Bazley's bounds for two anyons with statistics parameter 3/4 in a trap, with van der Waals repulsion

Two anyons in a plane gain the phase exp(iπα), α = 3/4, on exchange, and their wavefunction vanishes at contact. They have H = ½(p₁² + p₂² + r₁² + r₂²) + V in oscillator units, with V = 30/r⁶ at distance r. E is the lowest level with relative angular momentum α and an unexcited centre of mass.

Bounds are rounded outwards (lower ones down, upper ones up). Gaps come from the printed numbers.

Write the state as f(r) times the free r^(3/4) exp(−r²/4). On f, H = 11/4 + K + V, and means ⟨…⟩ have the weight r^(5/2) exp(−r²/2). Here Krᵏ = k rᵏ − k(k + 3/2) rᵏ⁻², so Kr² = −7 + 2r². ⟨Krᵏ⟩ = 0 gives ⟨r²⟩ = 7/2, ⟨r⁴⟩ = 77/4, ⟨r⁶⟩ = 1155/8, ⟨r⁸⟩ = 21945/16 and ⟨r¹⁰⟩ = 504735/32.

K has eigenfunctions f₀ = 1 and f₁ = 1 − (2/7)r², at 0 and 2, and ⟨f₁²⟩ = ⟨1 − (4/7)r² + (4/49)r⁴⟩ = 1 − 2 + 11/7 = 4/7. If P projects on the first n, Schwarz's inequality gives Bazley's V ≥ P(PV⁻¹P)⁻¹P. K plus this smaller operator is an n × n matrix with all other levels untouched, so its levels are lower bounds. V⁻¹ = r⁶/30 needs
⟨f₀|r⁶|f₀⟩ = ⟨r⁶⟩ = 1155/8
⟨f₀|r⁶|f₁⟩ = ⟨r⁶ − (2/7)r⁸⟩ = 1155/8 − 3135/8 = −495/2
⟨f₁|r⁶|f₁⟩ = ⟨r⁶ − (4/7)r⁸ + (4/49)r¹⁰⟩ = 1155/8 − 3135/4 + 72105/56 = 9075/14.
Normalized, V⁻¹ ≈ [[4.813, −10.91], [−10.91, 37.81]], which is inverted before rounding.
n = 1 gives the level 30/(1155/8) ≈ 0.208 < 2, so E − 11/4 ≥ 0.207.
For n = 2, inverting and adding K gives [[0.6015, 0.1736], [0.1736, 2.0766]], with lowest eigenvalue 1.33905 − √(0.73755² + 0.1736²) ≈ 0.581 < 4, so E − 11/4 ≥ 0.581.

Against the weight's r^(5/2), ⟨r⁻⁶⟩ diverges, so first-order theory gives no upper bound. Here are the bounds on E − 11/4, with gaps relative to V's shift of this level, about 1.20.
n | lower | below the final upper bound
1 | 0.207 | 83%
2 | 0.581 | 52%
4 | 1.104 | 7.9%
8 | 1.171 | 2.3%
16 | 1.1893 | 0.82%
32 | 1.19861 | 0.045%
Inner projections and Rayleigh–Ritz on 24 powers of r, odd ones included and the trial ones starting at r² (0.23 s), give 1.199118 ≤ E − 11/4 ≤ 1.199150. Altogether 3.949118 ≤ E ≤ 3.949150.